Bazley's bounds for two particles on a 3-sphere, with softened dipolar repulsion

Two spin-½ fermions on the surface of a 3-sphere in ℝ⁴ have H = −½(∇₁² + ∇₂²) + V, with V = 20/(1 + r³) along the chord r, for unit radius. E is the lowest level of symmetry ³D°, whose states are functions of r times (x₁y₂ − x₂y₁)(z₁ + z₂) + (x₁z₂ − x₂z₁)(y₁ + y₂).

Bounds are rounded outwards (lower ones down, upper ones up). Gaps come from the printed numbers.

Write the state as f(r) times the free state with orbital momenta 1 and 2. On f, H = 11/2 + K + V, and means ⟨…⟩ have the weight r⁴(4 − r²)^(5/2) on [0, 2]. Here Krᵏ = ¼k(k + 10) rᵏ − k(k + 3) rᵏ⁻², so Kr² = −10 + 6r² and Kr⁴ = −28r² + 14r⁴. ⟨Krᵏ⟩ = 0 and ⟨r⟩ = μ = (8192/2079)/π ≈ 1.254254 give ⟨r²⟩ = 5/3, ⟨r³⟩ = (24/13)μ, ⟨r⁴⟩ = 10/3, ⟨r⁵⟩ = (256/65)μ, ⟨r⁶⟩ = 15/2, ⟨r⁷⟩ = (2048/221)μ, ⟨r⁸⟩ = 55/3, ⟨r⁹⟩ = (98304/4199)μ and ⟨r¹¹⟩ = (262144/4199)μ.

K has eigenfunctions f₀ = 1, f₁ = 1 − (3/5)r² and f₂ = 1 − (7/5)r² + (2/5)r⁴, at 0, 6 and 14, and ⟨f₁²⟩ = ⟨1 − (6/5)r² + (9/25)r⁴⟩ = 1 − 2 + 6/5 = 1/5 and ⟨f₂²⟩ = ⟨1 − (14/5)r² + (69/25)r⁴ − (28/25)r⁶ + (4/25)r⁸⟩ = 1 − 14/3 + 46/5 − 42/5 + 44/15 = 1/15. If P projects on the first n, Schwarz's inequality gives Bazley's V ≥ P(PV⁻¹P)⁻¹P. K plus this smaller operator is an n × n matrix with all other levels untouched, so its levels are lower bounds. V⁻¹ = (1 + r³)/20 needs
⟨f₀|1 + r³|f₀⟩ = ⟨1 + r³⟩ = 1 + (24/13)μ
⟨f₀|1 + r³|f₁⟩ = ⟨1 − (3/5)r² + r³ − (3/5)r⁵⟩ = 1 − 1 + (24/13)μ − (768/325)μ = −(168/325)μ
⟨f₁|1 + r³|f₁⟩ = ⟨1 − (6/5)r² + r³ + (9/25)r⁴ − (6/5)r⁵ + (9/25)r⁷⟩ = 1/5 + (504/1105)μ
⟨f₀|1 + r³|f₂⟩ = ⟨1 − (7/5)r² + r³ + (2/5)r⁴ − (7/5)r⁵ + (2/5)r⁷⟩ = (216/5525)μ
⟨f₁|1 + r³|f₂⟩ = ⟨1 − 2r² + r³ + (31/25)r⁴ − 2r⁵ − (6/25)r⁶ + (31/25)r⁷ − (6/25)r⁹⟩ = −(16632/104975)μ
⟨f₂|1 + r³|f₂⟩ = ⟨1 − (14/5)r² + r³ + (69/25)r⁴ − (14/5)r⁵ − (28/25)r⁶ + (69/25)r⁷ + (4/25)r⁸ − (28/25)r⁹ + (4/25)r¹¹⟩ = 1/15 + (264/1615)μ.
Normalized, V⁻¹ ≈ [[0.1658, −0.07249, 0.009496], [−0.07249, 0.1930, −0.08605], [0.009496, −0.08605, 0.2038]], which is inverted before rounding.
n = 1 gives the level 20/(1 + (24/13)μ) ≈ 6.032, but f₁ stays at 6, so only E − 11/2 ≥ 6.
For n = 2, inverting and adding K gives [[7.217, 2.710], [2.710, 12.199]], with lowest eigenvalue 9.708 − √(2.491² + 2.710²) ≈ 6.027 < 14, so E − 11/2 ≥ 6.027.
For n = 3, inverting and adding K gives [[7.3852, 3.2277, 1.0188], [3.2277, 13.7930, 3.1404], [1.0188, 3.1404, 20.1861]], with lowest eigenvalue 6.036 < 24, so E − 11/2 ≥ 6.035.

Rayleigh–Ritz in the same functions gives upper bounds. Here are the bounds on E − 11/2, with gaps relative to V's shift of this level, about 6.04.
n | lower | upper | gap
1 | 6.000 | 7.401 | 23%
2 | 6.027 | 6.048 | 0.35%
4 | 6.03742 | 6.03774 | 0.0053%
8 | 6.0376712008 | 6.0376712051 | 7.1×10⁻⁸%
Altogether 11.5376712008 ≤ E ≤ 11.5376712051.